A ring of 21 squares around 1/2 of a flux quantum

· · A B C ·
D E F ○ G ·
H I ○ ○ J ·
K L M ○ N ·
O P Q R S T
· U · · · ·

A flux f = 1/2 threads the hole ○, and the lettered unit squares are field-free, with Neumann walls. Bound the lowest eigenvalue λ₁ of the continuum magnetic Laplacian.

Bounds, including those on the difference between two levels, are rounded outwards (lower ones down, upper ones up). Gaps and that difference come from the printed bounds.

For an upper bound, let ψ have constant modulus, and let its phase change only across the strips from the hole to the outside: B, G, J, N and R of length 1; AF, HI and MQ of length 2; DEF and KLM of length 3. They cross at right angles in F and M, and add like resistors, to Σ1/length = 43/6, so λ₁ ≤ π²/(21×43/6) ≤ 0.0656.

From below, split ψ into its means on the squares and a remainder, which costs at least π². That gives 1/λ₁ ≤ 1/a + 1/π², where a is the lowest level of the squares' graph Laplacian, with the phase π on QR. Less 0.027, that matrix has these Gaussian pivots:

square | neighbours | diagonal | pivot
A | B F | 1.973 | 1.973
B | A C | 1.973 | 1.466
C | B G | 1.973 | 1.291
D | E H | 1.973 | 1.973
E | D F I | 2.973 | 2.466
F | A E | 1.973 | 0.793
G | C J | 1.973 | 1.108
H | D I K | 2.973 | 2.304
I | E H L | 2.973 | 1.588
J | G N | 1.973 | 1.053
K | H L O | 2.973 | 2.326
L | I K M P | 3.973 | 2.528
M | L Q | 1.973 | 1.577
N | J S | 1.973 | 1.010
O | K P | 1.973 | 1.366
P | L O Q U | 3.973 | 2.243
Q | M P R | 2.973 | 1.453
R | Q S | 1.973 | 1.285
S | N R T | 2.973 | 1.314
T | S | 0.973 | 0.212
U | P | 0.973 | 6.3×10⁻⁵

All 21 are positive, so a > 0.027 and λ₁ ≥ 0.0269. On Crouzeix–Raviart triangles of diameter h:

h | edges | Liu's bound | linear Ritz | gap/Ritz | time
1 | 143 | 0.0302 | 0.0371 | 19% | 20 ms
1/2 | 538 | 0.0319 | 0.0347 | 8.1% | 40 ms
1/4 | 2084 | 0.0326 | 0.0338 | 3.6% | 80 ms
1/8 | 8200 | 0.03296 | 0.03341 | 1.3% | 0.4 s

Given Liu's bound on a higher level, Lehmann–Goerisch with quartic elements encloses two.

f | graph bound | given | λ₁ | λ₂ | strips' bound
1/12 | 0.00106 | λ₃ ≥ 0.244 | 0.001325 to 0.001326 | 0.1621 to 0.1622 | π²/5418 ≤ 0.00183
1/6 | 0.00424 | λ₃ ≥ 0.269 | 0.005254 to 0.005255 | 0.1409 to 0.1410 | 2π²/2709 ≤ 0.00729
1/4 | 0.00939 | λ₃ ≥ 0.296 | 0.01160 to 0.01161 | 0.1188 to 0.1189 | π²/602 ≤ 0.0164
1/3 | 0.0160 | λ₃ ≥ 0.322 | 0.01989 to 0.01990 | 0.09858 to 0.09859 | 8π²/2709 ≤ 0.0292
5/12 | 0.0231 | λ₃ ≥ 0.342 | 0.02862 to 0.02863 | 0.08248 to 0.08250 | 25π²/5418 ≤ 0.0456
1/2 | 0.0269 | λ₃ ≥ 0.35 | 0.03317 to 0.03318 | 0.07545 to 0.07547 | 2π²/301 ≤ 0.0656

At f = 1/2 they avoid crossing by 0.0422 to 0.0423, and the lower quartic state has these probabilities, in percent and uncertified:

  ·   · 3.0 1.5 0.5   ·
6.8 5.9 4.3   ○ 0.1   ·
7.2 6.8   ○   ○ 0.4   ·
7.6 7.3 6.9   ○ 1.6   ·
7.8 7.5 6.5 4.6 3.0 2.9
  · 7.8   ·   ·   ·   ·